A Jastrow factor for the transverse-field Ising model on an infinite chain of linked squares

Each site has a spin ½ with Pauli matrices X, Y, Z, and a string is a product of these. H is the sum of h over all shifts of the site numbers by multiples of 4. Enclose the ground-state energy per cell, e₀, for
  (a) h = 2Z₁Z₂ + 2Z₁Z₃ + 2Z₂Z₄ + 2Z₃Z₄ − Z₄Z₅ − 2X₁ − 5X₂ − 5X₃ − 5X₄
  (b) h = −3Z₁Z₂ − 2Z₁Z₃ − 2Z₂Z₄ − 3Z₃Z₄ − Z₄Z₅ − 2X₁ − 4X₂ − X₃ − X₄

Bounds are rounded outwards (lower ones down, upper ones up). Percentages come from the rounded numbers as printed.

(a) Call a bond broken if its ZZ term is positive, and let ψ be the product of a factor x for each broken bond. No off-diagonal element of H is positive, so the least value of Hψ/ψ is a lower bound (Barta). Flipping a spin multiplies ψ by x for each of its bonds that breaks, and by 1/x for each that heals. Divide the size of each ZZ coupling into shares for its first and second site. Then Hψ/ψ is a sum over sites of a field term, the coefficient of X times those factors, and a bond term, the shares of the broken bonds minus those of the others. Each site can be minimized separately. Take
bond | x | shares of its two sites
1–2 | 4/5 | 1/2, 3/2
1–3 | 4/5 | 1/2, 3/2
2–4 | 4/5 | 3/4, 5/4
3–4 | 4/5 | 1, 1
4–5 | 7/8 | 3/4, 1/4
Each line names a site's bonds, up to shifts, and gives its field term plus its bond term for every pattern, in binary order with 1 for broken (00, 01, 10, 11 for two bonds):
  site 1 (4–5, 1–2, 1–3), x = (7/8, 4/5, 4/5), shares (1/4, 1/2, 1/2): −28/25 − 5/4, −7/4 − 1/4, −7/4 − 1/4, −175/64 + 3/4, −256/175 − 3/4, −16/7 + 1/4, −16/7 + 1/4, −25/7 + 5/4; least −237/100
  site 2 (1–2, 2–4), x = (4/5, 4/5), shares (3/2, 3/4): −16/5 − 9/4, −5 − 3/4, −5 + 3/4, −125/16 + 9/4; least −23/4
  site 3 (1–3, 3–4), x = (4/5, 4/5), shares (3/2, 1): −16/5 − 5/2, −5 − 1/2, −5 + 1/2, −125/16 + 5/2; least −57/10
  site 4 (2–4, 3–4, 4–5), x = (4/5, 4/5, 7/8), shares (5/4, 1, 3/4): −14/5 − 3, −128/35 − 3/2, −35/8 − 1, −40/7 + 1/2, −35/8 − 1/2, −40/7 + 1, −875/128 + 3/2, −125/14 + 3; least −83/14
So e₀ ≥ −237/100 − 23/4 − 57/10 − 83/14 = −3456/175 ≥ −19.7486.

For an upper bound, start from the state with X₁ = X₂ = X₃ = X₄ = 1, repeated every four sites. With c = cos θ and s = sin θ, U = exp(iθG/2) has U†PU = cP + i·sPG if P anticommutes with G. Apply U, with all its repeats, in turn for
  G = Y₁Z₂, c₁ = 24/25, s₁ = −7/25
  G = Z₁Y₃, c₂ = 24/25, s₂ = −7/25
  G = Z₂Y₄, c₃ = 40/41, s₃ = −9/41
Only products of the fixed strings have nonzero means in the starting state, so ⟨Z₁Z₂⟩ = s₁ = −7/25, ⟨Z₁Z₃⟩ = s₂ = −7/25, ⟨Z₂Z₄⟩ = s₃ = −9/41, ⟨Z₃Z₄⟩ = s₁s₂s₃ = −441/25625, ⟨Z₄Z₅⟩ = 0, ⟨X₁⟩ = c₁c₂ = 576/625, ⟨X₂⟩ = c₁c₃ = 192/205, ⟨X₃⟩ = c₂ = 24/25, ⟨X₄⟩ = c₃ = 40/41. This gives ⟨h⟩ = 2·(−7/25) + 2·(−7/25) + 2·(−9/41) + 2·(−441/25625) − 2·(576/625) − 5·(192/205) − 5·(24/25) − 5·(40/41) ≤ −17.7976.

Hence −19.7486 ≤ e₀ ≤ −17.7976, a gap of 11% of the trial energy's depth below the spectrum's mean (at 0). A ring of 12 sites gives −18.133 (uncertified).

(b) Take
bond | x | shares of its two sites
1–2 | 2/3 | 1/2, 5/2
1–3 | 3/5 | 3/2, 1/2
2–4 | 3/5 | 7/4, 1/4
3–4 | 1/2 | 3/2, 3/2
4–5 | 6/7 | 1/4, 3/4
The site terms are
  site 1 (4–5, 1–2, 1–3), x = (6/7, 2/3, 3/5), shares (3/4, 1/2, 3/2): −24/35 − 11/4, −40/21 + 1/4, −54/35 − 7/4, −30/7 + 5/4, −14/15 − 5/4, −70/27 + 7/4, −21/10 − 1/4, −35/6 + 11/4; least −481/140
  site 2 (1–2, 2–4), x = (2/3, 3/5), shares (5/2, 7/4): −8/5 − 17/4, −40/9 − 3/4, −18/5 + 3/4, −10 + 17/4; least −117/20
  site 3 (1–3, 3–4), x = (3/5, 1/2), shares (1/2, 3/2): −3/10 − 2, −6/5 + 1, −5/6 − 1, −10/3 + 2; least −23/10
  site 4 (2–4, 3–4, 4–5), x = (3/5, 1/2, 6/7), shares (1/4, 3/2, 1/4): −9/35 − 2, −7/20 − 3/2, −36/35 + 1, −7/5 + 3/2, −5/7 − 3/2, −35/36 − 1, −20/7 + 3/2, −35/9 + 2; least −79/35
So e₀ ≥ −481/140 − 117/20 − 23/10 − 79/35 = −969/70 ≥ −13.8429.

For an upper bound, take these blocks side by side (unnormalized, with Z = 1 on ↑), repeated every four sites:
  6|↑↑⟩ + 2|↑↓⟩ + |↓↑⟩ + |↓↓⟩ on sites 1 and 2, with ⟨X₁⟩ = 8/21, ⟨Z₁⟩ = 19/21, ⟨X₂⟩ = 13/21, ⟨Z₂⟩ = ⟨Z₁Z₂⟩ = 16/21
  7|↑↑⟩ + |↑↓⟩ + |↓↑⟩ on sites 3 and 4, with ⟨X₃⟩ = ⟨X₄⟩ = 14/51, ⟨Z₃⟩ = ⟨Z₄⟩ = 49/51, ⟨Z₃Z₄⟩ = 47/51
A term's mean is the product of its parts' means in the blocks. This gives ⟨h⟩ = −3·(16/21) − 2·(19/21)·(49/51) − 2·(16/21)·(49/51) − 3·(47/51) − (49/51)·(19/21) − 2·(8/21) − 4·(13/21) − 14/51 − 14/51 ≤ −12.9094.

Hence −13.8429 ≤ e₀ ≤ −12.9094, a gap of 7.2% of the trial energy's depth below the spectrum's mean (at 0). A ring of 12 sites gives −13.004.